Pairing of 62 active spin-½ atoms in shells of a 2:1 prolate trap: quasi-spin bounds

Above three frozen levels, the model keeps six levels at ε = 0, 1, 2, 3, 4, 5 (in model units), with room for Ω = 3, 6, 6, 10, 10, 15 time-reversed pairs. All 62 spin-½ atoms are paired (seniority 0). With p_j pairs in level j, and S₊ = Σ S_j₊ creating a pair in any state,
H = 2 p₂ + 4 p₃ + 6 p₄ + 8 p₅ + 10 p₆ − G S₊S₋, G = 0.5.
Bound the lowest energy E in this sector.

Bounds are rounded outwards (lower ones down, upper ones up), and the terms that go into them to the safe side. Gaps come from the printed numbers, unless stated otherwise.

The levels are quasi-spins 3/2, 3, 3, 5, 5, 15/2, with S_j₊S_j₋ = p_j(Ω_j − p_j + 1). The Fermi sea p = (3, 6, 6, 10, 6, 0) gives E ≤ 144 − 0.5·(3·1 + 6·1 + 6·1 + 10·1 + 6·5) = 116.5. The total quasi-spin is ≤ 25, so its Casimir gives S₊S₋ ≤ 31·20 = 620 and E ≥ 144 − 0.5·620 = −166. The state φ that attains 620 fills each level to 31/50, and has energy (31/50)·326 − 310 ≤ −107.8.

Cauchy–Schwarz. Here the hole ordering S₊S₋ = S₋S₊ + 12 does better. With weights w = 0.07, 0.12, 0.12, 0.2, 0.2, 0.29 of sum 1, S₋S₊ ≤ Σ S_j₋S_j₊/w_j, so H ≥ Σ f_j(p_j) − 6 with convex f_j:
f₁ = −(0.5/0.07)(p + 1)(3 − p), increments −7.1, 7.1, 21.4
f₂ = 2 p − (0.5/0.12)(p + 1)(6 − p), increments −14.7, −6.3, 2.0, 10.3, 18.7, 27.0
f₃ = 4 p − (0.5/0.12)(p + 1)(6 − p), increments −12.7, −4.3, 4.0, 12.3, 20.7, 29.0
f₄ = 6 p − (0.5/0.2)(p + 1)(10 − p), increments −14.0, −9.0, −4.0, 1.0, …, 31.0
f₅ = 8 p − (0.5/0.2)(p + 1)(10 − p), increments −12.0, −7.0, −2.0, 3.0, …, 33.0
f₆ = 10 p − (0.5/0.29)(p + 1)(15 − p), increments −12.4, −9.0, −5.5, −2.1, …, 35.9
The 31 smallest increments end at 15.2 (next: 16.0) and give p = (2, 4, 4, 6, 6, 9), so E ≥ −21.43 − 33.67 − 25.67 − 34 − 22 − 13.45 − 6 ≥ −156.3.

Schur complement. The state φ draws 31 of 50 places without replacement, so its energy variance is (31·19/49)·[2620/50 − (326/50)²] ≤ 118.88. Orthogonal to φ the quasi-spin is ≤ 24, so S₊S₋ ≤ 30·19 and H ≥ 144 − 0.5·570 = −141. The lower root of (−107.88 − E)(−141 − E) = 118.88 gives E ≥ −144.3.

Two-level pieces. Write H as a sum of five pieces, each with one step of the spectrum and a share of G, so that E is at least the sum of their minima. With q pairs above level k, a piece is tridiagonal in q, for two quasi-spins that Perron–Frobenius makes maximal.
k | piece | quasi-spins | q | lowest ≥
1 | 2 q − 0.045 S₊S₋ | 3/2, 47/2 | 28 to 31 | 29.46
2 | 2 q − 0.09 S₊S₋ | 9/2, 41/2 | 22 to 31 | −6.41
3 | 2 q − 0.115 S₊S₋ | 15/2, 35/2 | 16 to 31 | −29.59
4 | 2 q − 0.13 S₊S₋ | 25/2, 25/2 | 6 to 25 | −51.45
5 | 2 q − 0.12 S₊S₋ | 35/2, 15/2 | 0 to 15 | −57.54
Piece 1 has diagonal (30.665, 33.025, 35.565, 38.285) and off-diagonal −0.045·(√1653, √2160, √1581). Shifted by −29.46, its pivots are 1.21, 0.787, 0.548, 3.0 > 0.
Summing all five, E ≥ −115.53.

Barta. No off-diagonal element of H is positive, so E is at least the least local energy Hψ/ψ of any ψ > 0. With the amplitude Π x_j^p_j on each placement of the 31 pairs, Hψ/ψ = Σ 2ε_j p_j − G[31 + (Σ p_j/x_j)(Σ (Ω_j − p_j) x_j)]. For x = 1, 0.936, 0.874, 0.81, 0.748, 0.685, the five lowest of the 15,090 fillings p and the highest are
(3, 6, 6, 10, 6, 0): 144 − 0.5·(31 + 36.6424·13.267) ≥ −114.57
(3, 6, 6, 10, 5, 1): 146 − 0.5·(31 + 36.766·13.33) ≥ −114.55
(3, 6, 6, 10, 0, 6): 156 − 0.5·(31 + 37.3801·13.645) ≥ −114.53
(3, 6, 6, 1, 0, 15): 192 − 0.5·(31 + 39.408·14.77) ≥ −114.53
(3, 6, 6, 10, 4, 2): 148 − 0.5·(31 + 36.889·13.393) ≥ −114.53
(0, 0, 6, 10, 10, 5): 214 − 0.5·(31 + 39.879·15.466) ≥ −109.89
So E ≥ −114.57.

The projected BCS state (S₁₊ + 0.93 S₂₊ + 0.86 S₃₊ + 0.79 S₄₊ + 0.73 S₅₊ + 0.67 S₆₊)³¹|0⟩/31! has a squared norm of about 5367117, the t³¹ coefficient of (1 + t)³ (1 + 0.8649 t)⁶ (1 + 0.7396 t)⁶ (1 + 0.6241 t)¹⁰ (1 + 0.5329 t)¹⁰ (1 + 0.4489 t)¹⁵. It has ⟨p⟩ ≈ 2.21, 4.23, 4.03, 6.32, 5.94, 8.27 and, from unrounded values, Σ 2ε_j⟨p_j⟩ ≤ 192.7189 and ⟨S₊S₋⟩ ≥ 610.5057, so E ≤ 192.7189 − 0.5·610.5057 ≤ −112.533. Barta's least and greatest local energies Hψ/ψ for a converged ψ > 0 (15,090 components, 0.6 s) give −112.538 ≤ E ≤ −112.537, with ⟨p⟩ ≈ 2.20, 4.22, 4.02, 6.33, 5.94, 8.29. That upper bound is a gain of 229.037 on the sea, of which this projected state misses 0.0017%.

The column G = 0.5 gives the gap from each lower bound above to −112.537, as a share of that gain. The other two use their own gains, and retuned, unrounded bounds.
method | G = 0.125 | G = 0.5 | G = 2 | time
Casimir | 140% | 23% | 5.3% | <1 ms
Cauchy–Schwarz | 25% | 19% | 17% | 0.2 s
Schur | 126% | 14% | 0.14% | <1 ms
two-level pieces | 23% | 1.3% | 0.074% | 0.1 s
Barta | 17% | 0.89% | 0.050% | 0.1 s